Weighted clusters for the spin-1 Heisenberg model with single-ion anisotropy on the octahedral lattice, Δ = 1, D = −0.5

Spins 1 sit on the infinite octahedral lattice (corner-sharing octahedra, as the anions of a cubic perovskite). Its 3D cell has three sites (A1 to A3), and A2(−1,0,0) is A2 shifted by (−1,0,0) cells. Each cell's twelve bonds are equivalent, with J = 1: A1–A2, A1–A2(−1,0,0), A1–A2(0,0,1), A1–A2(−1,0,1), A1–A3, A1–A3(−1,0,0), A1–A3(0,1,0), A1–A3(−1,1,0), A2–A3, A2–A3(0,1,0), A2–A3(0,0,−1), A2–A3(0,1,−1).
H = Σ J (SˣᵢSˣⱼ + SʸᵢSʸⱼ + Δ SᶻᵢSᶻⱼ) + D Σ (Sᶻᵢ)² counts each bond once, with Δ = 1, D = −0.5 and ħ = 1. Bound the ground-state energy per site, e.

Bounds are rounded outwards (lower ones down, upper ones up). Gaps and percentages come from the printed numbers.

Let t be the mean of ⟨SˣSˣ + SʸSʸ⟩ over the bonds, z that of ⟨SᶻSᶻ⟩ over the bonds and q that of ⟨(Sᶻ)²⟩ over the sites. Then e = 4t + 4z − 0.5 q. One bond splits by its total Sᶻ, with levels −2, 1, −1, −1, 1, 1. (Sᶻ)² is 0 or 1. Term by term, e ≥ −4 × 2 − 0.5 = −8.5000.

Any state bounds e from above. These repeat a unit along the given cell vectors, perhaps with commuting or disjoint gates on top, so that interval arithmetic can evaluate them on the infinite lattice.
optimized unit | repeated by | e ≤
three unentangled spins | (1,0,0) (0,1,0) (0,0,1) | −2.3805
two 6-site clusters | (1,1,−2) (1,0,1) (0,1,1) | −2.5201
one 6-site cluster joined by two 3-site gates | (1,1,0) (1,0,1) (0,1,1) | −2.5950

For Anderson's cluster bound, spread one cell's total couplings, 12 for t, 12 for z and −1.5 for q, over the matching terms in a cluster, to make an operator W. Averaged over its symmetry copies, ⟨W⟩ = 3e in the ground state, so e ≥ λ/3 for its lowest eigenvalue λ. The weights can be tuned, and other terms added with weights that cancel over equivalent places, since neither changes that average. These are five of 24 clusters tried with tuned weights, each the best trade-off of bound and simplicity in its size range, except II, picked as a weaker contrast:
I, a bond with two of its twelve neighbours: A1, A2, A3, A3(0,1,0)
II, a square: A1, A2, A1(0,0,−1), A2(−1,0,0)
III, A1 with four of its eight neighbours: A1, A2(−1,0,0), A3(−1,0,0), A3(−1,1,0), A2(−1,0,1)
IV, a triangle with four of its 15 neighbours: A1, A2, A3, A1(1,0,0), A3(0,1,0), A1(0,0,−1), A3(0,0,−1)
V, A1 with its eight neighbours: A1, A2, A3, A2(−1,0,0), A2(0,0,1), A3(−1,0,0), A3(0,1,0), A2(−1,0,1), A3(−1,1,0)

The table has certified lower bounds on e, with the number of free weights in brackets. The gap is from a row's best bound to the best trial state's energy, relative to 2.2617, that state's depth below the infinite-temperature energy −1/3.
cluster | sites | bonds | equal weights | tuned weights | added pair terms | added three-site terms | gap | seconds
I | 4 | 5 | −4.3430 | −3.6097 (3) | −3.5127 (4) | −3.5021 (6) | 40% | 0.5
II | 4 | 4 | −6.3407 | none free | none free | none free | 166% | 0.2
III | 5 | 8 | −3.8380 | −3.3390 (3) | −3.3390 (4) | −3.3387 (11) | 33% | 0.8
IV | 7 | 11 | −3.6467 | −3.1463 (15) | −3.1277 (24) | −3.1163 (102) | 23% | 9
V | 9 | 16 | −3.6236 | −2.9714 (3) | −2.9709 (4) | not run | 17% | 6
On V, tuned weights close 63% of the gap from −3.6236 and added pair terms 0.049%.

Number the sites of V from 1 to 9. Each row's terms share its weight evenly.
for | terms | equal weight | mean in a ground state of that W | tuned weight
t | 1–2, 1–3, 1–4, 1–5, 1–6, 1–7, 1–8, 1–9 | 6 | −0.299 | 9.07
t | 2–3, 2–7, 3–5, 4–6, 4–9, 5–7, 6–8, 8–9 | 6 | −0.632 | 2.93
z | 1–2, 1–3, 1–4, 1–5, 1–6, 1–7, 1–8, 1–9 | 6 | −0.076 | 8.81
z | 2–3, 2–7, 3–5, 4–6, 4–9, 5–7, 6–8, 8–9 | 6 | −0.615 | 3.19
q | 1 | −1/6 | 0.607 | −1.13
q | 2, 3, 4, 5, 6, 7, 8, 9 | −4/3 | 0.780 | −0.37
Equal weights let z be −0.615 on 2–3 but −0.076 on the equivalent 1–2. Tuning gives these two terms the weights 0.40 and 1.1, and both means become −0.246 in a mixture of the tuned W's lowest states. For total Sᶻ = 1, 2, 3, 4, 5, W's lowest levels are −8.9123, −8.9105, −8.9146, −8.9138, −8.9094, and no other sector goes below the least of them. With these rounded weights, interval Cholesky factorization proves W ≥ −8.9146, so e ≥ −2.9716. The table's −2.9714 comes from a separate certificate, with the weights tuned to seven decimals.

The best lower bound is the table's entry for V with added pair terms, whose certificate isn't printed. So −2.9709 ≤ e ≤ −2.5950, which is 0.2145 to 0.5904 below the unentangled state's −2.3805.
uncertified mean | optimum of cluster V | best trial state | difference × coefficient in e
t | −0.4080 | −0.3024 | 0.4224
z | −0.2455 | −0.2528 | −0.0292
q | 0.7142 | 0.7481 | −0.0170
The last column adds up to 0.3762, which differs from cluster V's gap of 0.3759 owing to rounding.

Retuning cluster IV, without added terms, at other values of D gives these bounds, beside its uncertified means:
D | e ≥ | t | z | q
−1.1 | −3.5766 | −0.43 | −0.26 | 0.73
−0.9 | −3.4312 | −0.43 | −0.26 | 0.72
−0.7 | −3.2878 | −0.44 | −0.26 | 0.71
−0.3 | −3.0070 | −0.45 | −0.25 | 0.69
−0.1 | −2.8702 | −0.46 | −0.24 | 0.68
0.3 | −2.6070 | −0.48 | −0.22 | 0.64